Which solvable potential comes closest to a power-law potential?

In the continuum in three dimensions, H = −∇² + V(r) (ħ = 1, mass ½), with V(r) = r^(7/2). With n radial nodes, bound the levels (n = 0, ℓ = 0), (n = 0, ℓ = 1), (n = 0, ℓ = 2) and (n = 1, ℓ = 1) by pointwise comparison with solvable potentials. Errors, in brackets, are relative to the kinetic energy.

Bounds are rounded outwards (lower ones down, upper ones up). Errors and the gap come from the printed numbers.

Let U be V plus the centrifugal term. If U − W ≥ c everywhere, min–max puts each level above c plus W's level, and U − W ≤ c puts it below. Each c is proved in interval arithmetic, for rounded parameters. Only some of the forms tried are listed. On each side the last is the best, leaving aside any that barely improves on a simpler one. Errors are measured from the middle of the node count's interval.

For n = 0, ℓ = 0, U = r^(7/2), and a validated node count gives 3.634 < E < 3.635, with a kinetic energy near 2.31.
- The oscillator form, W = s(s − 1)/r² + b²r², has the level b(4n + 2s + 1). With s = 1 and b = 1.38: W = 1.9044r² and U − W ≥ −0.914, tightest at r ≈ 1.1. Adding 1.38·3 ≈ 4.140 gives E ≥ 3.22 (18%).
- From below, the search found no gain from moving s away from 1 in the oscillator form.
- The trigonometric Rosen–Morse form, W = s(s − 1)α²/sin²(αr) − bα cot(αr), has the level −b²/(2n + 2s)² + α²(n + s)² inside a wall at π/α. With α = 1.5, s = 1.38 and b = 1.65: W = 1.1799/sin²(1.5r) − 2.475 cot(1.5r) and U − W ≤ 0.223, tightest at r ≈ 0.55 and 1.4. Adding 2.07² − (1.65/2.76)² ≈ 3.928 gives E ≤ 4.16 (23%).
The gap is 41%. This is how far the two best curves lie from U:
r | 0.26 | 0.53 | 0.9 | 1.3 | 1.7
probability inside r | 2% | 15% | 50% | 84% | 98%
oscillator, below | 0.79 | 0.49 | 0.06 | 0.20 | 1.82
trigonometric Rosen–Morse, above | 2.36 | 0.002 | 0.22 | 0.07 | 1.29

For n = 0, ℓ = 1, U = r^(7/2) + 2/r², and a validated node count gives 6.677 < E < 6.678, with a kinetic energy near 4.25.
- Oscillator, with s = 2 and b = 1.58: W = 2/r² + 2.4964r² and U − W ≥ −1.719, tightest at r ≈ 1.3. Adding 1.58·5 ≈ 7.900 gives E ≥ 6.18 (12%).
- The Morse form, W = α²b²(e^(−2α(r − s)) − 2e^(−α(r − s))), has the level −α²(b − n − ½)² if b > n + ½, on the whole line, which only lowers it. With α = 0.49, s = 1.03 and b = 14.7: W = 51.883209[e^(−0.98(r − 1.03)) − 2e^(−0.49(r − 1.03))] and U − W ≥ 54.651, tightest at r ≈ 0.68. Adding −(0.49·14.2)² ≈ −48.414 gives E ≥ 6.23 (11%).
- Trigonometric Rosen–Morse, with α = 1.2, s = 2.46 and b = 3.31: W = 5.171904/sin²(1.2r) − 3.972 cot(1.2r) and U − W ≤ −1.34, tightest at r ≈ 0.81 and 1.6. Adding 2.952² − (3.31/4.92)² ≈ 8.262 gives E ≤ 6.93 (5.9%).

For n = 0, ℓ = 2, U = r^(7/2) + 6/r², and a validated node count gives 10.043 < E < 10.044, with a kinetic energy near 6.39.
- Oscillator, with s = 3 and b = 1.72: W = 6/r² + 2.9584r² and U − W ≥ −2.554, tightest at r ≈ 1.4. Adding 1.72·7 ≈ 12.040 gives E ≥ 9.48 (8.8%).
- Morse, with α = 0.42, s = 1.25 and b = 22.1: W = 86.155524[e^(−0.84(r − 1.25)) − 2e^(−0.42(r − 1.25))] and U − W ≥ 92.068, tightest at r ≈ 0.94 and 1.6. Adding −(0.42·21.6)² ≈ −82.301 gives E ≥ 9.76 (4.4%).
- Trigonometric Rosen–Morse, with α = 1, s = 3.8 and b = 7.4: W = 10.64/sin²(r) − 7.4 cot(r) and U − W ≤ −3.267, tightest at r ≈ 1.0 and 1.8. Adding 3.8² − (7.4/7.6)² ≈ 13.492 gives E ≤ 10.23 (2.9%).

For n = 1, ℓ = 1, U = r^(7/2) + 2/r², and a validated node count gives 14.456 < E < 14.457, with a kinetic energy near 9.20.
- Oscillator, with s = 2 and b = 1.85: W = 2/r² + 3.4225r² and U − W ≥ −3.588, tightest at r ≈ 1.6. Adding 1.85·9 ≈ 16.650 gives E ≥ 13.06 (15%).
- Morse, with α = 0.46, s = 1.04 and b = 18.8: W = 74.787904[e^(−0.92(r − 1.04)) − 2e^(−0.46(r − 1.04))] and U − W ≥ 76.718, tightest at r ≈ 0.57 and 1.8. Adding −(0.46·17.3)² ≈ −63.330 gives E ≥ 13.38 (12%).
- Trigonometric Rosen–Morse, with α = 1.1, s = 2.55 and b = 5.19: W = 4.782525/sin²(1.1r) − 5.709 cot(1.1r) and U − W ≤ 0.409, tightest at r ≈ 0.66 and 1.9. Adding 3.905² − (5.19/7.1)² ≈ 14.715 gives E ≤ 15.13 (7.3%).

By these comparisons, the step from (n = 0, ℓ = 2) up to (n = 1, ℓ = 1) is between 3.1 and 5.4, which proves their order.